One electron in Li₂He₂⁹⁺, with neighbouring nuclei 0.5 bohr apart

Nuclei of charges 2, 3, 3 and 2 are fixed in that order on a line, 0.5 bohr apart. In atomic units and in the continuum, an electron has h = −∇²/2 − Σ Zₖ/rₖ. Bound its lowest level E.

Final and intermediate bounds are rounded outwards (lower ones down, upper ones up), with their coefficients and those of P rounded in the safe direction. Gaps come from the printed bounds.

1. The united atom. With kinetic shares 1/5, 3/10, 3/10, 1/5, h is an average of atoms of charge 10, so E ≥ −10²/2 = −50.

2. One function on each nucleus. With K = (κ² − ∇²)/2, each 1/rₖ is K/κ on e^(−κrₖ) and at most K/(2κ) on its K-orthogonal complement (Coulomb Sturmians). In K's inner product their normalized overlap is S = (1 + κd)e^(−κd) at distance d. So h's nth level is at least −κ²/2 if Σ Zₖ + λₙ ≤ 2κ, where λₙ is the nth largest eigenvalue of SₖₗZₗ.
At κ = 6.78, S is at most 0.1480 (d = 0.5), 0.0089 (d = 1) and 0.0005 (d = 1.5), and λ₁ is at most the largest row sum with the weights 0.31, 1, 1, 0.31:
nuclei 1 and 4: 2 + (3·0.1480 + 3·0.0089 + 0.62·0.0005)/0.31 ≤ 3.520
nuclei 2 and 3: 3 + 3.62·0.1480 + 0.62·0.0089 ≤ 3.542
As 10 + 3.542 ≤ 2·6.78, E ≥ −6.78²/2 ≥ −22.99.

3. Sharing between pairs of nuclei. Take a charge 2 from each end of 1–3, 2–4 and a charge 1 from each end of 2–3, and share the kinetic energy in proportion to charge. That makes h an average of diatomics h′ with charges 5 and 5. Let R be a diatomic's length, and r₁ and r₂ the distances to its ends. Put ξ = (r₁ + r₂)/R, η = (r₂ − r₁)/R, x = η² and ψ = (ξ + c)^σ·e^(−pξ)P(x), with σ = 10R/(2p) − 1. Then h′ψ/ψ + 2p²/R² = (GP/P − f)/(2r₁r₂), where y = 1/(ξ + c),
f = σ[2pc + σ + 1 − 2(p(c² − 1) + cσ)y + (σ − 1)(c² − 1)y²] and GP = (1 − x)(p²P − 2P′ − 4xP″) + 4xP′.
By Barta's inequality, P > 0 and GP ≥ P·max f prove that h′ is at least −2p²/R². P comes from the power series, and a polynomial is nonnegative on [0, 1] if its coefficients' running sums are.
R = 1, p = 3.02: σ = 10/6.04 − 1 ≈ 0.65563, and c = 0.9 gives f ≤ 4.650 − 0.021y + 0.043y² ≤ 4.651 for 0 < y ≤ 1/1.9. P = 1 + 2.234x + 1.189x² + 0.29x³ has GP − 4.651P = 0.0014 + 0.0002396x + 0.019143x² + 2.6319704x³ − 2.644916x⁴, with running sums 0.0014, 0.0016396, 0.0207826, 2.652753, 0.007837. So h′ ≥ −2·3.02²/1² ≥ −18.25.
R = 0.5, p = 1.77: σ = 5/3.54 − 1 ≈ 0.41243, and c = 0.9 gives f ≤ 1.897 − 0.028y + 0.047y² ≤ 1.897 for 0 < y ≤ 1/1.9. P = 1 + 0.617x + 0.111x² has GP − 1.897P = 0.0019 − 0.0003497x + 0.4241856x² − 0.3477519x³, with running sums 0.0019, 0.0015503, 0.4257359, 0.077984. So h′ ≥ −2·1.77²/0.5² ≥ −25.07.
Hence E ≥ −0.8·18.25 − 0.2·25.07 ≥ −19.62.

4. A trial state. Put (3 + 3s + s²)e^(−s) at the centre of charge, with s = 6.4r. Its kinetic energy is (3/22)·6.4², and its potential is 6.4·v(s), with v = 1/s − (1/s + 148/99 + 98s/99 + 4s²/11 + 2s³/27 + 2s⁴/297)e^(−2s).
Charge 6 at distance 0.25: s = 1.6 and v ≥ 0.42191.
Charge 4 at distance 0.75: s = 4.8 and v ≥ 0.20653.
So E ≤ (3/22)·6.4² − 6.4·(6·0.42191 + 4·0.20653) ≤ −15.90.

Result: −19.62 ≤ E ≤ −15.90. Relative to the trial state's total binding, 15.90, the gaps are 214% (united atom), 44.6% (Sturmians) and 23.4% (pairs of nuclei). A Gaussian basis gives −16.90 (uncertified), 2.72 above the lower bound and 1 below the upper. The nuclei repel by 21/0.5 + 12 + 4/1.5 ≥ 56.66, so the total is at least 37.04, above the −9/2 of separated nuclei.

Second case. Nuclei of charges 2, 3, 3 and 2 are fixed in that order on a line, 1.65 bohr apart.

1. The united atom. As in the last case.

2. One function on each nucleus.
At κ = 6.51, S is at most 0.0003 (d = 1.65), 0.0001 (d = 3.3) and 0.0001 (d = 4.95), and λ₁ is at most the largest row sum with the weights 0.01, 1, 1, 0.01:
nuclei 1 and 4: 2 + (3·0.0003 + 3·0.0001 + 0.02·0.0001)/0.01 ≤ 2.121
nuclei 2 and 3: 3 + 3.02·0.0003 + 0.02·0.0001 ≤ 3.001
As 10 + 3.001 ≤ 2·6.51, E ≥ −6.51²/2 ≥ −21.191.

3. A ball around each nucleus. For any vector field F, −∇² ≥ div F − F². Take F outward, of size Z(1 − x²) with x = r/a, in disjoint balls of radius a, and zero outside. In a ball that leaves the potential −W, with W ≤ Z²(1 − x²)²/2 + 2Zx/a + Σ Zₖ/(dₖ − ax), summed over the other nuclei at distances dₖ. That sum is convex, so it lies below its chord. The resulting quartic is convex for x ≥ 0.6, and below that x² − x⁴/2 ≥ 0.82x². Outside the balls the attraction is harmonic, so it peaks on a surface, where it's below W. Hence E ≥ −max W.
Nuclei 1 and 4, a = 0.825: the chord runs from 3/1.65 + 3/3.3 + 2/4.95 ≤ 3.132 to 3/0.825 + 3/2.475 + 2/4.125 ≤ 5.334, so
W ≤ 5.132 + 7.051x − 4x² + 2x⁴ ≤ max(5.132 + 0.6·7.051 − 0.36·3.28, 10.183) = 10.183.
Nuclei 2 and 3, a = 0.825: the chord runs from 5/1.65 + 2/3.3 ≤ 3.637 to 5/0.825 + 2/2.475 ≤ 6.869, so
W ≤ 8.137 + 10.51x − 9x² + 9x⁴/2 ≤ max(8.137 + 0.6·10.51 − 0.36·7.38, 14.147) = 14.147.
So E ≥ −14.147.

4. A trial state. Put e^(−s) at nucleus 2, with s = 3r. Its kinetic energy is (1/2)·3², and its potential is 3·v(s), with v = 1/s − (1/s + 1)e^(−2s).
Charge 3 at the centre: v = 1.
Charge 5 at distance 1.65: s = 4.95 and v ≥ 0.20195.
Charge 2 at distance 3.3: s = 9.9 and v ≥ 0.10101.
So E ≤ (1/2)·3² − 3·(3 + 5·0.20195 + 2·0.10101) ≤ −8.135.

Result: −14.147 ≤ E ≤ −8.135. Relative to the trial state's total binding, 8.135, the gaps are 515% (united atom), 160% (Sturmians) and 73.9% (balls). The nuclei repel by 21/1.65 + 12/3.3 + 4/4.95 ≥ 17.171, so the total is at least 3.024, above the −9/2 of separated nuclei.

Third case. Nuclei of charges 2, 3, 3 and 2 are fixed in that order on a line, 3 bohr apart.

1. The united atom. As in the last case.

2. A ball around each nucleus.
Nuclei 1 and 4, a = 1.5: the chord runs from 3/3 + 3/6 + 2/9 ≤ 1.723 to 3/1.5 + 3/4.5 + 2/7.5 ≤ 2.934, so
W ≤ 3.723 + 3.878x − 4x² + 2x⁴ ≤ max(3.723 + 3.878²/(4·3.28), 5.601) = 5.601.
Nuclei 2 and 3, a = 1.5: the chord runs from 5/3 + 2/6 = 2 to 5/1.5 + 2/4.5 ≤ 3.778, so
W ≤ 6.5 + 5.778x − 9x² + 9x⁴/2 ≤ max(6.5 + 5.778²/(4·7.38), 7.778) = 7.778.
So E ≥ −7.778.

3. A trial state. Put e^(−s) at nucleus 2, with s = 3r. Its kinetic energy is (1/2)·3², and its potential is 3·v(s), with v = 1/s − (1/s + 1)e^(−2s).
Charge 3 at the centre: v = 1.
Charge 5 at distance 3: s = 9 and v ≥ 0.11111.
Charge 2 at distance 6: s = 18 and v ≥ 0.055555.
So E ≤ (1/2)·3² − 3·(3 + 5·0.11111 + 2·0.055555) ≤ −6.499.

Result: −7.778 ≤ E ≤ −6.499. Relative to the trial state's total binding, 6.499, the gaps are 669% (united atom) and 19.7% (balls). The nuclei repel by 21/3 + 12/6 + 4/9 ≥ 9.444, so the total is at least 1.666, above the −9/2 of separated nuclei.